An infinite checkered ladder of PbGe, with a cell of 10.1 bohr and model ions

The chain runs along x with period a = 10.1 bohr, and each cell holds Pb at (0, 2.55, 0), (1/2, −2.55, 0) and Ge at (0, −2.55, 0), (1/2, 2.55, 0), given as (x/a, y, z) with y and z in bohr. The atoms are clamped model ions, with Z = 4, r_c = 1.15 for Pb, and Z = 4, r_c = 0.95 for Ge. They repel as point charges, and attract an electron by −Z[erf(2r/r_c + 2) + erf(2r/r_c − 2)]/2r. Electrons, N = 16 per cell, move in all of three-dimensional space with kinetic energy p²/2 and repulsion 1/r (atomic units). Bound the ground-state energy per cell, e, in the limit of long periodic supercells. Then do the same for a second geometry (alternating linear chain), with N = 8. That chain runs along x with period a = 9.6 bohr, and each cell holds Pb at (0, 0, 0) and Ge at (1/2, 0, 0), given as (x/a, y, z) with y and z in bohr.

Bounds are rounded outwards (lower ones down, upper ones up). Gaps, percentages and bounds on energy differences come from the printed numbers.

From below. Replace the repulsion by erf(r/s)/r with s = 2, which is smaller and has a positive Fourier transform. Its energy then lies above its tangent at any reference charge (Onsager). Neutralize each ion by Gaussian clouds ∝ exp(−r²/w²), with the charges Pb 4 (w = 2.3); Ge 4 (w = 1.9). The electrons become independent, and a cloud of charge q adds q erf(r/√(w² + s²))/r to its ion's potential, which makes it short-ranged:

r | 0.6 | 1 | 2 | 4 | 6
Pb | 0.87 | 0.0050 | −0.67 | −0.063 | −0.0036
Ge | 0.62 | −0.67 | −0.61 | −0.040 | −0.0014

The constants per cell are −N/(s√π) = −4.514 for the electrons' self-energy, −10.118 for the clouds', and 0.920 from the leftover repulsions Σqq′ erfc(d/√(w² + w′² + s²))/d between sites at distance d. They come from these pairs, at unrounded d:

pair | d | number per cell | energy
Pb–Ge | 5.050 | 4 | 0.593
Pb–Ge | 5.100 | 2 | 0.280
Pb–Pb | 7.177 | 2 | 0.035
Ge–Ge | 7.177 | 2 | 0.011
others | – | – | 0.0007

Neumann walls can only lower the levels, so cut space at a centred tube of cross-section 17 × 12. Outside it the potential exceeds −0.0100, so nothing there lies below the Fermi level, −0.0685. Each screened ion's potential is negative from the walls on, so adding its mirror images lowers the potential inside and makes it periodic. Those bands are certified with 4379 cosine and plane waves, where a Schur complement for the others costs 0.0030, and on 15 k-points, where concavity in k costs 0.0034. With both allowances they sum to at least −3.904, and the occupied ones, with all but the farthest waves' part of that complement, are:

band | parity | near k = 0 | sampled range | electrons | energy
1 | even in z | −0.468 | −0.468 to −0.431 | 2 | −0.911
2 | even in z | −0.399 | −0.431 to −0.399 | 2 | −0.816
3 | even in z | −0.270 | −0.317 to −0.270 | 2 | −0.604
4 | even in z | −0.233 | −0.306 to −0.213 | 2 | −0.514
5 | even in z | −0.193 | −0.212 to −0.123 | 2 | −0.330
6 | even in z | −0.167 | −0.167 to −0.114 | 2 | −0.286
7 | even in z | −0.151 | −0.151 to −0.023 | 1.33 | −0.142
8 | odd in z | −0.137 | −0.137 to −0.092 | 2 | −0.245
9 | odd in z | −0.069 | −0.092 to −0.060 | 0.67 | −0.052
The energies total −3.900. Concavity, the farthest waves and rounding take off another 0.004.

From above. Take Bloch orbitals that vanish on the walls (3822 waves, periodic parts frozen around each of 5 k-points). Confining the electric field to the tube can only raise its energy (Thomson), which bounds the electrostatics by an Ewald sum over mirror images, whose cores only repel. The freezing damps exchange at separation r by no more than a factor 1 − (r/27)², and what lies beyond is negative and dropped.

trial state | kinetic | ions and Hartree ≤ | exchange ≤ | e ≤ | time
unpolarized | 4.669 | −15.180 | −3.504 | −14.01 | 5 s

The lower bound depends on the clouds as follows, each with its own s. The sums list the three constants in the order above, and gaps are relative to the trial state's exchange energy.

clouds | s | constants + bands | e ≥ | gap to −14.01, over 3.504 | time
points (w = 0) | 2.8 | −3.224 − 12.896 + 0.202 − 3.351 | −19.27 | 150% | 13 s
Pb 4 (w = 2.3); Ge 4 (w = 1.9) | 2 | −4.514 − 10.118 + 0.920 − 3.904 | −17.62 | 103% | 13 s
Pb 2.2 (w = 2.4) + 1.8 (w = 2.3); Ge 2.3 (w = 1.9) + 1.7 (w = 2) | 2 | −4.514 − 9.960 + 0.995 − 4.138 | −17.62 | 103% | 16 s

At fixed clouds, s trades two losses, measured here in the best trial state: the dropped repulsion erfc(r/s)/r, mirror images included, and the energy of the density's fluctuations about its mean.

s | dropped repulsion | fluctuations | constants + bands | e ≥
0.9 | 0.303 | 6.79 | −10.030 − 11.721 + 0.420 − 0.746 | −22.08
1.4 | 0.750 | 3.49 | −6.448 − 11.057 + 0.585 − 1.648 | −18.57
2 | 1.56 | 1.91 | −4.514 − 10.118 + 0.920 − 3.904 | −17.62
2.5 | 2.42 | 1.27 | −3.611 − 9.320 + 1.331 − 6.394 | −18.00
3 | 3.43 | 0.905 | −3.009 − 8.563 + 1.868 − 9.170 | −18.88

The walls can also be moved in. The spreads are the electrons' uncertified rms y and z.

tube | potential outside ≥ | e ≥ (Neumann) | spread | e ≤ (Dirichlet) | spread
12 × 7 | −0.41 | −20.39 | some at the floor | −13.16 | 2.81, 1.27
15 × 10 | −0.050 | −17.67 | 2.90, 1.59 | −13.93 | 2.93, 1.51
17 × 12 | −0.0100 | −17.62 | 2.87, 1.56 | −14.01 | 2.96, 1.57

So −17.62 ≤ e ≤ −14.01, a gap of 0.226 per electron. Per cell it is 103% of the trial exchange energy and 26% of the upper bound's size. Narrowing the tube to 12 × 7 costs 2.77 below and 0.85 above, and there the proved floor outside, which is not sharp, limits the Fermi level. At s = 2 the two losses make up 43.2% and 52.9% of the gap, and the band sum's allowances 0.2%, which leaves 3.7% for the rest.

The second chain. With s = 2.1 and the clouds Pb 4 (w = 2.4); Ge 4 (w = 1.9), the pair terms include 0.450 from 2 Pb–Ge at 4.800 and 0.001 from 1 Pb–Pb at 9.600. In a tube of 12 × 12, the floor outside is −0.0071 and the bands fill to −0.110:

band | parity | near k = 0 | sampled range | electrons | energy
1 | even in y, even in z | −0.468 | −0.468 to −0.446 | 2 | −0.916
2 | even in y, even in z | −0.256 | −0.362 to −0.256 | 2 | −0.636
3 | even in y, even in z | −0.220 | −0.220 to −0.009 | 1 | −0.181
4 | even in y, odd in z | −0.134 | −0.134 to −0.091 | 1.5 | −0.187
5 | odd in y, even in z | −0.134 | −0.134 to −0.091 | 1.5 | −0.187
The energies total −2.107. Concavity, the farthest waves and rounding take off another 0.002.

trial state | kinetic | ions and Hartree ≤ | exchange ≤ | e ≤ | time
unpolarized | 2.280 | −7.532 | −1.695 | −6.94 | 4 s

clouds | s | constants + bands | e ≥ | gap to −6.94, over 1.695 | time
points (w = 0) | 2.9 | −1.556 − 6.226 + 0.128 − 1.854 | −9.51 | 152% | 5 s
Pb 4 (w = 2.4); Ge 4 (w = 1.9) | 2.1 | −2.149 − 4.909 + 0.451 − 2.109 | −8.72 | 105% | 5 s
Pb 2.2 (w = 2.3) + 1.8 (w = 2.5); Ge 4 (w = 1.9) | 2.1 | −2.149 − 4.916 + 0.448 − 2.099 | −8.72 | 105% | 4 s

s | dropped repulsion | fluctuations | constants + bands | e ≥
0.95 | 0.156 | 3.19 | −4.751 − 5.729 + 0.228 − 0.451 | −10.71
1.5 | 0.394 | 1.60 | −3.009 − 5.366 + 0.310 − 1.015 | −9.08
2.1 | 0.764 | 0.903 | −2.149 − 4.909 + 0.451 − 2.109 | −8.72
2.6 | 1.14 | 0.614 | −1.736 − 4.526 + 0.610 − 3.226 | −8.88
3.2 | 1.63 | 0.416 | −1.410 − 4.095 + 0.843 − 4.652 | −9.32

tube | potential outside ≥ | e ≥ (Neumann) | spread | e ≤ (Dirichlet) | spread
7 × 7 | −0.23 | −9.24 | some at the floor | −6.34 | 1.28, 1.28
10 × 10 | −0.032 | −8.76 | 1.61, 1.61 | −6.88 | 1.57, 1.49
12 × 12 | −0.0071 | −8.72 | 1.59, 1.59 | −6.94 | 1.55, 1.64

So −8.72 ≤ e ≤ −6.94, a gap of 0.223 per electron. Per formula unit (2 in the first cell and 1 in the second), the second energy minus the first lies between −1.72 and 1.87, though the upper bounds alone differ by 0.07.